Exactly solvable pieces for the spin-1 Heisenberg model on a six-coordinated hexagonal net, J = (1, 1/2)

Spins 1 sit on an infinite six-coordinated hexagonal net. Its 3D cell has three sites (A1 to A3), and A2(−1,−1,0) is A2 shifted by (−1,−1,0) cells. Each cell's nine bonds form two symmetry classes:
class 1, J₁ = 1: A1–A2, A1–A2(−1,−1,0), A1–A3(0,0,1), A1–A3(−1,0,1), A2–A3, A2–A3(0,1,0) (making a connected net)
class 2, J₂ = 1/2: A1–A1(2,1,0), A2–A2(1,2,0), A3–A3(1,−1,0) (making chains)
H = Σ J Sᵢ·Sⱼ counts each bond once, with ħ = 1. Bound the ground-state energy per site, e.

Decimal bounds are rounded outwards (lower ones down, upper ones up). Gaps and percentages come from the printed numbers.

Let cₖ be the mean of ⟨S·S⟩ over class k. The classes have 2 and 1 bonds per site, so e = 2c₁ + (1/2)c₂. An operator inequality on a small piece, averaged over its symmetry copies, constrains c₁ and c₂ in any state. Minimizing e under such constraints gives a lower bound. A piece's sites are numbered as listed, and a sum of spins shares its letter with its quantum number.

Single bonds allow −2 ≤ c₁, c₂ ≤ 1, so e ≥ −5, with the optimum c = (−2, −2).

Stars.
(a) On the four-arm star {A1, A2, A3(0,0,1), A2(−1,−1,0), A3(−1,0,1)}, K = S₂+S₃+S₄+S₅ and T = S₁+K give S₁·K = (1/2)T(T+1) − (1/2)K(K+1) − 1, with minimum −5 at (K, T) = (4, 3) (next −4 at (3, 2), then −3 at (2, 1)). Its four bonds of class 1 give 4c₁ ≥ −5, which the last optimum's −8 violates.
(b) On the six-arm star {A1, A2, A3(0,0,1), A2(−1,−1,0), A3(−1,0,1), A1(2,1,0), A1(−2,−1,0)}, K = S₂+…+S₇ and T = S₁+K give S₁·K = (1/2)T(T+1) − (1/2)K(K+1) − 1, with minimum −7 at (K, T) = (6, 5) (next −6 at (5, 4), then −5 at (4, 3)). Its bonds 1–2, 1–3, 1–4, 1–5 (class 1) and 1–6, 1–7 (class 2) give 4c₁ + 2c₂ ≥ −7, which the last optimum's −12 violates.
By (a) and (b), e = (1/4)(4c₁) + (1/4)(4c₁ + 2c₂) ≥ −5/4 − 7/4 = −3, now at c = (−5/4, −1).

Trial states give upper bounds.
Point the spins in a plane, with A1 at 0°, A2 at 140°, A3 at 0°, and turn them by 0°, 280° and 180° per cell along the three axes. Then c₁ = (2/3)cos 140° + (1/3)cos 180° and c₂ = (2/3)cos 80° + (1/3)cos 160°, so e ≤ −1.7867.
Put A2 down and A1 and A3 up, reversing with each step along the third axis. Then 6 of 6 and 0 of 3 bonds are antiparallel, so c = (−1, 1) and e ≤ −3/2 = −1.5.
On each antiparallel bond, with i up and j down, now apply exp(−2iθ SˣᵢSʸⱼ), and write s = sin θ, u = cos θ. These gates commute, and a partner of spin S shortens a site's mean spin by u^(2S). Summing 2S over a site's partners gives m = 8. With g = uᵐ⁻¹, a gated bond's ⟨S·S⟩ is multiplied by gᵢgⱼ + s(gᵢ + gⱼ), and any other's by u^(2S) for each partner that its ends don't share:
  c₁ = −u¹⁴ − 2su⁷
  c₂ = u¹⁶
At s = 0.17, c ≈ (−1.12125, 0.79088) and e ≤ −1.8470.

Each row keeps the pieces above it, except in the last column. Gaps run from the exact fractions above to the −1.8470 of the gated state, relative to its magnitude.
pieces added | inequalities kept for these pieces (the strongest for each left side) | e ≥ | gap | e ≥ from these and single bonds
single bonds | 4 | −5.0000 | 171% | −5.0000
stars | 6 | −3.0000 | 62% | −3.0000
Of the inequalities kept in all rows together, four aren't printed above, as no bound in the table needs them.

So −3.0000 ≤ e ≤ −1.8470. The gated state leaves slack 0.5150 in (a) and 4.0968 in (b). Multiplied by 1/4 and 1/4, that is 11% and 89% of the gap of 1.1530. With e ≤ −1.8470, the inequalities above force −1.250 ≤ c₁ ≤ −0.423.

Varying J₂ alone also uses:
  2c₁ + 2c₂ ≥ −5, from equal weights on the four-arm star {A1, A2, A3(0,0,1), A1(2,1,0), A1(−2,−1,0)}
The bound is then a broken line:
J₂ | optimal c | e ≥
0 to 1 | (−5/4, −1) | −5/2 − J₂
1 to 2 | (−1, −3/2) | −2 − (3/2)J₂